Extinction rate of a population with dormancy

Each site of an infinite chain is empty (0) or holds a particle (active, A, or dormant, D). Strings of adjacent sites change as follows:
A → 0 at rate 1
A → D at rate 1
D → A at rate 0.5
A0 → AA and 0A → AA at rate 1 each
D → 0 at rate 0.5
A0 → 0A and 0A → A0 at rate 1 each
Bound the gap α above the empty state: the supremum of the rates at which the mean particle number decays exponentially from every finite start.

Bounds are rounded outwards (lower ones down, upper ones up). The percentage width comes from the printed bounds.

Let [w] count the occurrences of a pattern w, with * for any site, and let a prime denote the expected rate of change. Empty sites can be eliminated, as in [A0] = [A] − [AA] − [AD]. Then
[A]′ = 0.5[D] − 2[AA] − [AD] − [DA]
[D]′ = [A] − [D]

Lower bounds. These equations need not close. It is enough to find a combination F, at least a multiple of the particle number, with F′ ≤ −γF in every finite configuration; then α ≥ γ.
- F = 30[A] + 11[D] has F′ = 11[A] + 4[D] − 60[AA] − 30[AD] − 30[DA]. On the configurations A, D, AA, AD, DA, DD, −F′/F is −0.37, −0.36, 0.63, 0.37, 0.37, −0.36. In general −F′ + 0.37F = 0.1[A] + 0.07[D] + 60[AA] + 30[AD] + 30[DA] ≥ 0, which does not show decay.

Upper bounds. Ending the process once its particles span more than 2 sites only speeds the decay. The shapes A, D, AA, AD, DA, DD then have the generator G = [[−4,1,2,0,0,0], [0.5,−1,0,0,0,0], [2,0,−8,1,1,0], [0.5,1,0.5,−5,0,1], [0.5,1,0.5,0,−5,1], [0,1,0,0.5,0.5,−2]]. The vector f = (21, 43, 13, 27, 27, 56) has −Gf = (15, 32.5, 8, 19, 19, 42) ≤ 0.756f, so α ≤ 0.756. Widths 1, 2, 3, 5, 7 with f optimized give 0.842, 0.750, 0.635, 0.456, 0.359 (the last in 2 s).

An F with F′ ≥ −γF likewise gives α ≤ γ. Linear programs over the patterns up to each length, verified in integers, give:
length | α ≥ | α ≤ | seconds
1 | fails (≈ −0.37) | 0.634 | 0.2
2 | 0.0845 | 0.507 | 0.2
3 | 0.205 | 0.412 | 0.3
4 | 0.239 | 0.355 | 0.8
5 | 0.249 | 0.322 | 9

So 0.249 ≤ α ≤ 0.322, a width of 23% of the upper bound. Of the lengths tried, 2 is the first to prove exponential extinction.